Handy–Bessis bounds for the double well x⁴ − 0.1x²

A particle on the whole line has H = ½p² + V, with V = x⁴ − 0.1x² and ħ = m = 1. V has local minima of −0.00250 at x ≈ ±0.224; a local maximum of 0 at x = 0. Bound the lowest level, E₀.

Bounds, including derived ones, are rounded outwards (lower ones down, upper ones up). Widths come from the printed numbers.

The lowest state has no node, so μₜ = ∫xᵗψ dx are the moments of a positive measure. For a test function h, (H − E)h = R with
  R = −0.5h″ + (x⁴ − 0.1x² − E)h.
At E = E₀, ∫Rψ dx = 0. Taking h = xᵗ for even t gives
  μₜ₊₄ − 0.1μₜ₊₂ − Eμₜ − 0.5t(t − 1)μₜ₋₂ = 0
With μ₀ = 1, in terms of E and μ₂,
  μ₄ = E + 0.1μ₂
  μ₆ = 1 + 0.1E + 0.01μ₂ + Eμ₂
  μ₈ = 0.1 + 0.01E + E² + 6.001μ₂ + 0.2Eμ₂
  μ₁₀ = (100 + 160010E + 2000E² + 21001μ₂ + 300Eμ₂ + 10000E²μ₂)/10000
  μ₁₂ = (2800100 + 450010E + 3000E² + 100000E³ + 49001μ₂ + 3400400Eμ₂ + 30000E²μ₂)/100000

Their Hankel matrix must be positive. For instance,
  μ₄ − μ₂² = E + 0.1μ₂ − μ₂² ≥ 0
  μ₂μ₆ − μ₄² = −E² + μ₂ − 0.1Eμ₂ + Eμ₂² ≥ 0
Where that fails, some h has R > 0, which the integral above forbids at E₀. At E = 0.5,
  h = x⁴ − 6x² + 11
  h″ = 12x² − 12
  R = x⁸ − 6.1x⁶ + 11.1x⁴ − 4.1x² + 0.5
R is positive, with minimum 0.073 at x ≈ ±0.473. As h > 0 too, the local energy E + R/h exceeds E, and E₀ > 0.5 (Barta).
At E = 0.76,
  h = x⁶ − 12x⁴ + 50x² − 68
  h″ = 30x⁴ − 144x² + 100
  R = x¹⁰ − 12.1x⁸ + 50.44x⁶ − 78.88x⁴ + 40.8x² + 1.68
R is positive, with minimum 1.4 at x ≈ ±1.15. Here h changes sign at x ≈ ±1.68. Kept only where h < 0, so that hR < 0, the test function is a trial state of energy below E, so E₀ < 0.76.
The table has the best bounds found as more moments are used, each with an exactly checked h. Diagonalization guides the search for E. The interval's width is relative to the first excitation energy, E₁ − E₀ ≈ 1.68.

moments up to | largest parity block | E₀ | width | seconds
x⁴ | 2 | ≥ −0.01 | — | 0.02
x⁶ | 2 | ≥ −0.01 | — | 0.02
x⁸ | 3 | ≥ 0.54 | — | 0.03
x¹⁰ | 3 | [0.54, 0.73] | 0.11 | 0.03
x¹² | 4 | [0.54, 0.70] | 0.095 | 0.04
x¹⁴ | 4 | [0.618, 0.70] | 0.049 | 0.04
x¹⁶ | 5 | [0.618, 0.6424] | 0.015 | 0.04
x²⁰ | 6 | [0.6379, 0.6402] | 0.0014 | 0.05
x²⁴ | 7 | [0.63881, 0.63930] | 2.9×10⁻⁴ | 0.06
x²⁸ | 8 | [0.638888, 0.638913] | 1.5×10⁻⁵ | 0.07
x³² | 9 | [0.638894, 0.6389025] | 5.1×10⁻⁶ | 0.09
x⁴⁰ | 11 | [0.63890069, 0.63890080] | 6.5×10⁻⁸ | 0.1

Any positive factor may multiply both the measure and the test function, which changes the recursion. With moments up to x¹⁰, and factors scaled to the diagonalized state's size:

factor | E₀ | width
exp(−0.3x²) | [0.58, 0.78] | 0.12
exp(−x²) | [0.606, 0.652] | 0.027
exp(−2x²) | [0.626, 0.75] | 0.074

With the factor exp(−x²),
  R = −0.5h″ + 2xh′ + (x⁴ − 2.1x² + 1 − E)h
  μₜ₊₄ − 2.1μₜ₊₂ + [(2t + 1) − E]μₜ − 0.5t(t − 1)μₜ₋₂ = 0
At E = 0.6,
  h = x⁶ − 20x⁴ + 90x² + 227
  h′ = 6x⁵ − 80x³ + 180x
  h″ = 30x⁴ − 240x² + 180
  R = x¹⁰ − 22.1x⁸ + 144.4x⁶ − 145x⁴ + 39.3x² + 0.8
R is positive, with minimum 0.55 at x ≈ ±0.761. Also h > 0, so E₀ > 0.6.
At E = 0.67,
  h = x⁴ − 2.6x² − 7.4
  h′ = 4x³ − 5.2x
  h″ = 12x² − 5.2
  R = x⁸ − 4.7x⁶ + 6.39x⁴ − 1.718x² + 0.158
R is positive, with minimum 0.028 at x ≈ ±0.403. Here h changes sign at x ≈ ±2.08, so E₀ < 0.67.

moments up to | E₀ with this factor | width | seconds
x⁴ | ≥ −0.11 | — | 0.02
x⁶ | [0.53, 1.17] | 0.38 | 0.02
x⁸ | [0.53, 0.664] | 0.080 | 0.03
x¹⁰ | [0.606, 0.652] | 0.027 | 0.03
x¹² | [0.6380, 0.652] | 0.0083 | 0.03
x¹⁴ | [0.6380, 0.6401] | 0.0013 | 0.04
x¹⁶ | [0.6381, 0.63908] | 5.8×10⁻⁴ | 0.04
x²⁰ | [0.638886, 0.638929] | 2.6×10⁻⁵ | 0.05
x²⁴ | [0.63890025, 0.6389029] | 1.6×10⁻⁶ | 0.06
x²⁸ | [0.63890047, 0.63890075] | 1.7×10⁻⁷ | 0.07

Together, these bounds put E₀ in [0.63890069, 0.63890075].

Perturbation theory about the oscillator 2x², whose lowest state is exp(−x²), multiplies that state by 1 + h₁ + h₂ + …, with
  h₁ = (27x² − 10x⁴)/80
  h₂ = (882x² + 1317x⁴ − 1220x⁶ + 300x⁸)/38400
Its partial sums, of the terms as rounded, compare with the best bounds on E₀ as follows.

order | energy term | sum | (sum − nearer bound)/(E₁ − E₀)
0 and 1 | 0.6625 | 0.662500 | 0.014
2 | −147/6400 ≈ −0.022969 | 0.639531 | 3.8×10⁻⁴
3 | 171/512000 ≈ 0.000334 | 0.639865 | 5.7×10⁻⁴
4 | −645/262144 ≈ −0.002460 | 0.637405 | −8.9×10⁻⁴
5 | ≈ 0.004317 | 0.641722 | 0.0017
6 | ≈ −0.009163 | 0.632559 | −0.0038

Let E* be the lowest level for odd states. With test functions x exp(−x²) h,
  R = −0.5h″ + (2x − x⁻¹)h′ + (x⁴ − 2.1x² + 3 − E)h
  μₜ₊₄ − 2.1μₜ₊₂ + [(2t + 3) − E]μₜ − 0.5t(t + 1)μₜ₋₂ = 0
  μ₄ = −3 + E + 2.1μ₂
  μ₆ = −3.3 + 2.1E − 2.59μ₂ + Eμ₂
  μ₈ = 26.07 − 9.59E + E² − 18.539μ₂ + 4.2Eμ₂
At E = 2.24,
  h = x⁶ − 10x⁴ + 18x² + 74
  h′ = 6x⁵ − 40x³ + 36x
  h″ = 30x⁴ − 120x² + 36
  R = x¹⁰ − 12.1x⁸ + 51.76x⁶ − 72.4x⁴ + 30.28x² + 2.24
R is positive, with minimum 0.70 at x ≈ ±1.03. Also h > 0, so E* > 2.24.
At E = 2.38,
  h = x⁴ − 1.7x² − 8
  h′ = 4x³ − 3.4x
  h″ = 12x² − 3.4
  R = x⁸ − 3.8x⁶ + 4.19x⁴ − 1.054x² + 0.14
R is positive, with minimum 0.064 at x ≈ ±0.397. Here h changes sign at x ≈ ±1.95, so E* < 2.38.
Moments up to x²⁸ put E* in [2.3215010, 2.32150195], and E* − E₀ in [1.68260025, 1.68260126].